An electron in a layer with a magnetic field: Temple and Lehmann bounds

In effective atomic units, H = −½ d²/dz² + 0.125(z − 2)² acts in the 1D continuum region 0 < z < 4, with ψ = 0 on both walls. A magnetic field B = 0.5 lies in the plane of the walls, and the momentum along them centres its parabola at z = 2. Enclose E, the lowest level.

Bounds, including intermediate ones, are rounded outwards (lower ones down, upper ones up). Gaps and percentages come from the printed numbers.

If E < ρ ≤ E₂, the second level, then (H − E)(H − ρ) ≥ 0. That gives Temple's E ≥ ⟨H⟩ − variance/(ρ − ⟨H⟩) whenever ⟨H⟩ < ρ. Since 0.5 − ½z + 0.125z² ≥ 0, and the second level without it is at least 1.233, E₂ ≥ 1.233. Rounding down, take ρ = 1.2.

Put z = 4x and write ψ = f(x). On 0 < x < 1,
  Hf = [−f″ + (16 − 64x + 64x²)f]/32.
The measure is dx, and f needs f(0) = 0 and f(1) = 0. The first three basis functions are
  f₁ = x − x²,  Hf₁ = 1/16 + ½x − (5/2)x² + 4x³ − 2x⁴
  f₂ = x² − x³,  Hf₂ = −1/16 + (3/16)x + ½x² − (5/2)x³ + 4x⁴ − 2x⁵
  f₃ = x³ − x⁴,  Hf₃ = −(3/16)x + (3/8)x² + ½x³ − (5/2)x⁴ + 4x⁵ − 2x⁶
i, j | ⟨fᵢ, fⱼ⟩ | ⟨fᵢ, Hfⱼ⟩ | ⟨Hfᵢ, Hfⱼ⟩
1, 1 | 1/30 | 43/3360 | 103/16128
1, 2 | 1/60 | 43/6720 | 103/32256
2, 2 | 1/105 | 5/1008 | 4649/887040
1, 3 | 1/105 | 79/20160 | 5569/1774080
2, 3 | 1/168 | 5/1344 | 925/177408
3, 3 | 1/252 | 349/110880 | 34459/5765760

Alone, f₁ has ⟨H⟩ = 43/112 ≈ 0.38393 and variance 0.04419. Subtracting 0.04419/0.8161 ≈ 0.05415 gives E ≥ 0.3297.
The 2×2 secular equation 5376ε² − 10016ε + 3053 = 0 has roots 0.38393 and 1.4792 (rounded up), so E ≤ 0.38393. Lehmann's vector, which maximizes the Temple bound, is near
  f = f₁ = x − x²,
  Hf = 1/16 + ½x − (5/2)x² + 4x³ − 2x⁴,
with ⟨H⟩ = 43/112 ≈ 0.38393 and variance 0.04419. Subtracting 0.04419/0.8161 ≈ 0.05415 gives E ≥ 0.3297.
The 3×3 secular equation 101376ε³ − 532416ε² + 693936ε − 189641 = 0 has roots 0.37188, 1.4792 and 3.4009 (rounded up), so E ≤ 0.37188. Lehmann's vector is near
  f = 2f₁ + 3f₂ − 3f₃ = 2x + x² − 6x³ + 3x⁴,
  Hf = −1/16 + (17/8)x − (37/8)x² − x³ + (31/2)x⁴ − 18x⁵ + 6x⁶,
with ⟨H⟩ = 1607/4312 ≈ 0.37268 and variance 0.003828. Subtracting 0.003828/0.8273 ≈ 0.00463 gives E ≥ 0.36805.

More polynomials close the gap, which is given relative to Δ = E₂ − E ≈ 1.00:
functions | Ritz upper | Temple with Ritz's vector | Lehmann lower | gap/Δ | seconds
1 | 0.384 | 0.329 | 0.329 | 0.055 | 0.003
2 | 0.384 | 0.329 | 0.329 | 0.055 | 0.003
3 | 0.3719 | 0.3639 | 0.3680 | 0.0039 | 0.003
4 | 0.3719 | 0.3639 | 0.3680 | 0.0039 | 0.005
6 | 0.371499 | 0.371394 | 0.371454 | 4.5e-5 | 0.007
8 | 0.37149646 | 0.37149510 | 0.37149596 | 5.0e-7 | 0.01
11 | 0.3714964403830 | 0.3714964403642 | 0.3714964403778 | 5.2e-12 | 0.02

The lower bound that each floor gives, with three functions (the last is min Hψ/ψ for a polynomial with one node):
floor | ρ | Lehmann
potential's minimum | 1.233 | 0.36823
local energy | 1.37 | 0.36884
At ρ = 1.2, raising the lower bound from 0.3680 to 0.3714964403778 closes 90% of the 3-function gap.

Local-energy bounds on the same level with ∂ψ/∂z = −σψ at z = 4:
σ | lower | upper
0 | 0.2225 | 0.2226
0.2 | 0.2480 | 0.2481
2 | 0.3256 | 0.3257
∞ (ψ = 0) | 0.3714 | 0.3715